Building the Kantorovich potential of four electrons on 8 sites of a square lattice

A finite lattice model has four electrons, at most one per site. The sites are A (2,0), B (1,1), C (2,1), D (0,2), E (1,2), F (2,2), G (1,3), H (2,3):

      A
    B C
  D E F
    G H

The Coulomb pair energy 120/r is rounded to w = 120, 85, 60, 54, 42, 40, 38 at squared distances r² = 1, 2, 4, 5, 8, 9, 10. The mean occupations are ρ = A 0.6, B 0.6, C 0.5, D 0.7, E 0.5, F 0.4, G 0.4, H 0.3. A plan is a mixture of configurations (lists of occupied sites) with these means, and V is the least mean repulsion of any plan. No quantum state with these occupations has less.

The pair energies are
   B   C  D   E   F   G   H
A 85 120 42  54  60  38  40
B    120 85 120  85  60  54
C        54  85 120  54  60
D           120  60  85  54
E               120 120  85
F                    85 120
G                       120

Given any potential u on the sites, call a configuration's repulsion minus its sum of u its net energy. If c is the lowest of the 70 net energies, averaging gives V ≥ c + Σ u_i ρ_i. Start from the potential of ρ less the one unit of charge nearest the site (its own first), rounded: u = A 171, B 257, C 252, D 201, E 292, F 247, G 203, H 179. The lowest is CDEH, with c = 458 − 252 − 201 − 292 − 179 = −466, so V ≥ −466 + 903.2 = 437.2.

If every lowest configuration has at most k electrons in a set S, but ρ(S) > k, raising u on S by δ gains δ(ρ(S) − k), until a fuller configuration ties. Each step scans many sets for an S with a large gain. It lists the configurations that are lowest, then one that ties with them soonest and its present net energy. A site written twice counts double, and is raised by 2δ.
1. S = ABCDEG has ρ = 3.3 but gets 3 from CDEH. BCDG has 4 there, at 458 − 257 − 252 − 201 − 203 = −455, so δ = 11. Now u = (182, 268, 263, 212, 303, 247, 214, 179), c = −499, V ≥ 440.5.
2. S = AD has ρ = 1.3 but gets 1 from BCDG, CDEH. ABDF has 2 there, at 417 − 182 − 268 − 212 − 247 = −492, so δ = 7. Now u = (189, 268, 263, 219, 303, 247, 214, 179), c = −506, V ≥ 442.6.
3. S = ABCE has ρ = 2.2 but gets 2 from ABDF, BCDG, CDEH. ABEH has 3 there, at 438 − 189 − 268 − 303 − 179 = −501, so δ = 5. Now u = (194, 273, 268, 219, 308, 247, 214, 179), c = −516, V ≥ 443.6.
4. S = ADEG has ρ = 2.2 but gets 2 from ABDF, ABEH, BCDG, CDEH. ACDE has 3 there, at 475 − 194 − 268 − 219 − 308 = −514, so δ = 2. Now u = (196, 273, 268, 221, 310, 247, 216, 179), c = −520, V ≥ 444.
5. S = EFG has ρ = 1.3 but gets 1 from ABDF, ABEH, ACDE, BCDG, CDEH. ABFG has 2 there, at 413 − 196 − 273 − 247 − 216 = −519, so δ = 1. Now u = (196, 273, 268, 221, 311, 248, 217, 179), c = −521, V ≥ 444.3.
6. S = BDEEFG has ρ = 3.1 but gets 3 from ABDF, ABEH, ABFG, ACDE, ACEG, BCDG, CDEH. ABEG has 4 there, at 477 − 196 − 273 − 311 − 217 = −520, so δ = 1. Now u = (196, 274, 268, 222, 313, 249, 218, 179), c = −524, V ≥ 444.4.

The lowest configurations can now be mixed into ρ, and such a plan attains the bound:
probability | configuration | repulsion | sum of u
0.2 | ABDF | 85 + 42 + 60 + 85 + 85 + 60 = 417 | 941
0.2 | BCDG | 120 + 85 + 60 + 54 + 54 + 85 = 458 | 982
0.2 | CDEH | 54 + 85 + 60 + 120 + 54 + 85 = 458 | 982
0.1 | ABEH | 85 + 54 + 40 + 120 + 54 + 85 = 438 | 962
0.1 | ABFG | 85 + 60 + 38 + 85 + 60 + 85 = 413 | 937
0.1 | ACEG | 120 + 54 + 38 + 85 + 54 + 120 = 471 | 995
0.1 | ADEF | 42 + 54 + 60 + 120 + 60 + 120 = 456 | 980
Hence V = 0.2·417 + 0.2·458 + 0.2·458 + 0.1·438 + 0.1·413 + 0.1·471 + 0.1·456 = 444.4, which is 120.02 below the mean field, Σ_{i<j} w_ij ρ_i ρ_j = 564.42. Relative to that 120.02, the gap was 6.0% initially, 3.2% after step 1, 0.67% after step 3 and 0.083% after step 5.

Other starting points would have given:
trial potential | u, rounded | lowest | V ≥ | gap
zero | 0, 0, 0, 0, 0, 0, 0, 0 | ABDH | 360 | 70%
the Hartree potential Σ_{j≠i} w_ij ρ_j | 219, 305, 312, 237, 352, 319, 275, 263 | BCEH | 420.8 | 20%
the Fermi–Amaldi potential, 3/4 of Σ_{j≠i} w_ij ρ_j | 164, 229, 234, 178, 264, 239, 206, 197 | ABFG | 421.5 | 19%